Limits on short-range order in an alloy on the rectangular lattice

The infinite rectangular lattice consists of the integer points (x, y), with metric R² = x² + 2y². A fraction θ of the sites hold solute atoms (n = 1), and the rest host atoms (n = 0). Each symmetry class of pairs has a mean P = ⟨nᵢnⱼ⟩ and a Warren–Cowley parameter α = (P − θ²)/(θ − θ²).

class | R² | example | pairs per site
1 | 1 | (0,0) to (1,0) | 1
2 | 2 | (0,0) to (0,1) | 1
5 | 6 | (0,0) to (2,1) | 2
6 | 8 | (0,0) to (0,2) | 1

Bound α₆ from both sides, over all arrangements with (θ, α₁, α₂, α₅) = (1/3, 0.2, −0.2, −0.35), (1/6, −0.2, 0.8, −0.05), (1/2, 0.25, −0.8, −0.75), (2/5, −0.35, −0.1, 0.7), (1/3, 0.6, −0.5, 0.25), (2/5, −0.6, −0.3, −0.35), (1/6, 0.7, 0.2, −0.2) or (1/3, −0.5, 0.4, −0.5).

An inequality that holds in every state of a small cluster can be averaged over all the cluster's symmetry images. That makes it a linear constraint on the moments (θ, P₁, P₂, P₅, P₆) in any configuration, periodic or not. Below, a, b, c, … are the values on a cluster's sites, in order, and brackets give the classes of their pairs. Coexisting domains of periodic structures attain any weighted mean of their moments.

For (1/3, 0.2, −0.2, −0.35), P = (1 + 2α)/9.
Trivially P₁ ≥ 0, so α₁ ≥ −1/2. Let I be solute atoms only where x ≡ 0 mod 3 (3-site cell), with moments (1/3, 0, 1/3, 0, 1/3). Pure I attains it.
On the pair a (0,0), b (1,0) [in class 1], L₁ = ⟨b(1−a)⟩ = θ − P₁ ≥ 0.
P₁ = θ − L₁ ≤ 1/3, so α₁ ≤ 1. Let II be the pure host, with moments (0, 0, 0, 0, 0). Let III be the pure solute, with moments (1, 1, 1, 1, 1). The mixture (2/3) II + (1/3) III attains it.

Now fix α₁ = 0.2, so that P₁ = 7/45.
Trivially P₂ ≥ 0, so α₂ ≥ −1/2. Let IV be solute atoms only where x − y ≡ 0 mod 3 (3-site cell), with moments (1/3, 0, 0, 1/6, 0). Let V be solute atoms only where y ≡ 0 mod 2 (2-site cell), with moments (1/2, 1/2, 0, 0, 1/2). The mixture (7/45) II + (8/15) IV + (14/45) V attains it.
On (0,0), (0,1) [in class 2], L₂ = ⟨b(1−a)⟩ = θ − P₂ ≥ 0.
P₂ = θ − L₂ ≤ 1/3, so α₂ ≤ 1. Let VI be solute atoms only where x ≡ 0 mod 2 (2-site cell), with moments (1/2, 0, 1/2, 1/2, 1/2). The mixture (22/45) II + (16/45) VI + (7/45) III attains it.

Now fix α₂ = −0.2, so that P₁ = 7/45 and P₂ = 1/15.
Trivially P₅ ≥ 0, so α₅ ≥ −1/2. Let VII be solute atoms only where 3x + 2y ≡ 0, 1, 2, 7 mod 12 (12-site cell), with moments (1/3, 0, 1/12, 0, 0). Let VIII be solute atoms only where x ≡ 0, 1 mod 4 (4-site cell), with moments (1/2, 1/4, 1/2, 0, 1/2). The mixture (53/315) II + (52/105) VII + (16/315) VIII + (2/7) V attains it.
On (0,0), (2,1) [in class 5], L₃ = ⟨b(1−a)⟩ = θ − P₅ ≥ 0.
P₅ = θ − L₃ ≤ 1/3, so α₅ ≤ 1. Let IX be solute atoms only where x + 2y ≡ 0, 1 mod 4 (4-site cell), with moments (1/2, 1/4, 0, 1/2, 1/2). The mixture (16/45) II + (4/45) VI + (8/15) IX + (1/45) III attains it.

Now fix α₅ = −0.35, so that P₁ = 7/45, P₂ = 1/15 and P₅ = 1/30.
Trivially P₆ ≥ 0, so α₆ ≥ −1/2. Let X be solute atoms only where y ≡ 0 mod 3 (3-site cell), with moments (1/3, 1/3, 0, 0, 0). Let XI be solute atoms only where y ≡ 0, 1 mod 4 (4-site cell), with moments (1/2, 1/2, 1/4, 1/4, 0). The mixture (7/135) II + (2/45) IV + (22/45) VII + (14/45) X + (14/135) XI attains it.
On (0,0), (0,2) [in class 6], L₄ = ⟨b(1−a)⟩ = θ − P₆ ≥ 0.
P₆ = θ − L₄ ≤ 1/3, so α₆ ≤ 1. Let XII be solute atoms only where x + y ≡ 0 mod 2 (2-site cell), with moments (1/2, 0, 0, 0, 1/2). The mixture (11/30) II + (29/90) XII + (1/15) VIII + (19/90) V + (1/30) III attains it. These bounds on α₆ span 100% of a lone pair's range, −1/2 to 1.

For (1/6, −0.2, 0.8, −0.05), P = (1 + 5α)/36, so P₁ = 0, P₂ = 5/36 and P₅ = 1/48.
On the straight row a (0,0), b (0,1), c (0,2) [ab, bc in class 2; ac in 6], the integer N = a−b+c has ⟨N⟩ = θ and ⟨N²⟩ = 3θ − 4P₂ + 2P₆, so N(N−1) ≥ 0 gives L₅ = θ − 2P₂ + P₆ ≥ 0.
P₆ = 2P₂ + L₅ − θ ≥ 1/9, so α₆ ≥ 3/5. Let XIII be solute atoms only where 2x − y ≡ 0, 1 mod 7 (7-site cell), with moments (2/7, 0, 1/7, 0, 0). Let XIV be solute atoms only where 2x + y ≡ 0, 1 mod 4 (4-site cell), with moments (1/2, 0, 1/4, 1/4, 0). The mixture (77/144) II + (7/144) XIII + (1/3) I + (1/12) XIV attains it.
P₆ = θ − L₄ ≤ 1/6, so α₆ ≤ 1. The mixture (79/144) II + (17/48) I + (1/18) XII + (1/24) VI attains it. These bounds on α₆ span 33% of a lone pair's range, −1/5 to 1. They rule out α₆ = 0.

For (1/2, 0.25, −0.8, −0.75), P = (1 + α)/4, so P₁ = 5/16, P₂ = 1/20 and P₅ = 1/16.
On the sites of L₅, (a+b+c−1)(a+b+c−2) ≥ 0 gives L₆ = 1 − 3θ + 2P₂ + P₆ ≥ 0.
P₆ = 3θ + L₆ − 1 − 2P₂ ≥ 2/5, so α₆ ≥ 3/5. The mixture (13/80) XII + (1/5) XIV + (1/40) IX + (49/80) V attains it.
P₆ = θ − L₄ ≤ 1/2, so α₆ ≤ 1. The mixture (1/20) II + (29/80) XII + (1/40) IX + (41/80) V + (1/20) III attains it. These bounds on α₆ span 20% of a lone pair's range, −1 to 1. They rule out α₆ = 0.

For (2/5, −0.35, −0.1, 0.7), P = (4 + 6α)/25, so P₁ = 19/250, P₂ = 17/125 and P₅ = 41/125.
On (0,0), (2,1), (0,2) [ab, bc in 5; ac in 6], (a−b+c)(a−b+c−1) ≥ 0 gives L₇ = θ − 2P₅ + P₆ ≥ 0.
P₆ = 2P₅ + L₇ − θ ≥ 32/125, so α₆ ≥ 2/5. Let XV be solute atoms only where x + 2y ≡ 0 mod 4 (4-site cell), with moments (1/4, 0, 0, 1/4, 1/4). The mixture (3/25) II + (4/25) XV + (36/125) XIV + (16/125) VI + (38/125) IX attains it.
P₆ = θ − L₄ ≤ 2/5, so α₆ ≤ 1. The mixture (3/25) II + (4/25) XV + (18/125) XII + (34/125) VI + (38/125) IX attains it. These bounds on α₆ span 36% of a lone pair's range, −2/3 to 1. They rule out α₆ = 0.

For (1/3, 0.6, −0.5, 0.25), P = (1 + 2α)/9, so P₁ = 11/45, P₂ = 0 and P₅ = 1/6.
On a (0,−1), b (0,0), c (1,0), d (2,0), e (0,1), add these lines, whose means follow the arrows:
  c + d → 2θ
  −(bc + cd) → −2P₁
  ab + be → 2P₂
  −(ad + de) → −2P₅
  ae → P₆
Over 2⁵ states the least sum is 0, so L₈ = 2θ − 2P₁ + 2P₂ − 2P₅ + P₆ ≥ 0.
P₆ = 2P₁ + 2P₅ + L₈ − 2θ − 2P₂ ≥ 7/45, so α₆ ≥ 1/5. Let XVI be solute atoms only where x − 2y ≡ 0, 1 mod 6 (6-site cell), with moments (1/3, 1/6, 0, 1/6, 0). The mixture (7/45) II + (1/15) XVI + (7/15) X + (14/45) IX attains it.
P₆ = θ − L₄ ≤ 1/3, so α₆ ≤ 1. The mixture (1/3) II + (1/90) XII + (1/3) IX + (29/90) V attains it. These bounds on α₆ span 53% of a lone pair's range, −1/2 to 1. They rule out α₆ = 0.

For (2/5, −0.6, −0.3, −0.35), P = (4 + 6α)/25, so P₁ = 2/125, P₂ = 11/125 and P₅ = 19/250.
On the sites of L₇, (a+b+c−1)(a+b+c−2) ≥ 0 gives L₉ = 1 − 3θ + 2P₅ + P₆ ≥ 0.
P₆ = 3θ + L₉ − 1 − 2P₅ ≥ 6/125, so α₆ ≥ −7/15. Let XVII be solute atoms only where 3x + 2y ≡ 0, 1 mod 6 (6-site cell), with moments (1/3, 0, 0, 0, 0). The mixture (51/125) XVII + (18/125) VII + (6/125) X + (12/125) XII + (38/125) XIV attains it.
P₆ = θ − L₄ ≤ 2/5, so α₆ ≤ 1. The mixture (51/250) II + (9/250) I + (78/125) XII + (3/25) VI + (2/125) III attains it. These bounds on α₆ span 88% of a lone pair's range, −2/3 to 1.

For (1/6, 0.7, 0.2, −0.2), P = (1 + 5α)/36, so P₁ = 1/8, P₂ = 1/18 and P₅ = 0.
On the sites of L₈, add:
  b + c → 2θ
  −(bc + cd) → −2P₁
  −(ab + be) → −2P₂
  ad + de → 2P₅
  ae → P₆
Over 2⁵ states the least sum is 0, so L₁₀ = 2θ − 2P₁ − 2P₂ + 2P₅ + P₆ ≥ 0.
P₆ = 2P₁ + 2P₂ + L₁₀ − 2θ − 2P₅ ≥ 1/36, so α₆ ≥ 0. Let XVIII be solute atoms only where 3x + 2y ≡ 0, 1, 3, 10 mod 12 (12-site cell), with moments (1/3, 1/6, 1/6, 0, 0). The mixture (19/36) II + (1/6) XVIII + (1/4) X + (1/18) VIII attains it.
P₆ = θ − L₄ ≤ 1/6, so α₆ ≤ 1. The mixture (2/3) II + (1/36) XII + (1/9) VIII + (7/36) V attains it. These bounds on α₆ span 83% of a lone pair's range, −1/5 to 1.

For (1/3, −0.5, 0.4, −0.5), P = (1 + 2α)/9, so P₁ = 0, P₂ = 1/5 and P₅ = 0.
On a (0,−1), b (−2,0), c (−1,0), d (0,0), e (1,0), f (2,0), g (0,1), add:
  2d − 2(a + b + c + e + f + g) → −10θ
  2(bc + cd + de + ef) → 8P₁
  −4(ad + dg) → −8P₂
  3(ab + af + bg + fg) → 12P₅
  6ag → 6P₆
  2ce − (bd + df) → 0, in a further class 4, with R² = 4
Over 2⁷ states the least sum is −4, so L₁₁ = 2 − 5θ + 4P₁ − 4P₂ + 6P₅ + 3P₆ ≥ 0.
P₆ = (5θ + 4P₂ + L₁₁ − 2 − 4P₁ − 6P₅)/3 ≥ 7/45, so α₆ ≥ 1/5. The mixture (8/15) VII + (7/15) I attains it.
P₆ = θ − L₄ ≤ 1/3, so α₆ ≤ 1. The mixture (2/15) II + (3/5) I + (4/15) XII attains it. These bounds on α₆ span 53% of a lone pair's range, −1/2 to 1. They rule out α₆ = 0.

The searches whose results were kept took 0.2 s, with candidate clusters and inequalities already listed.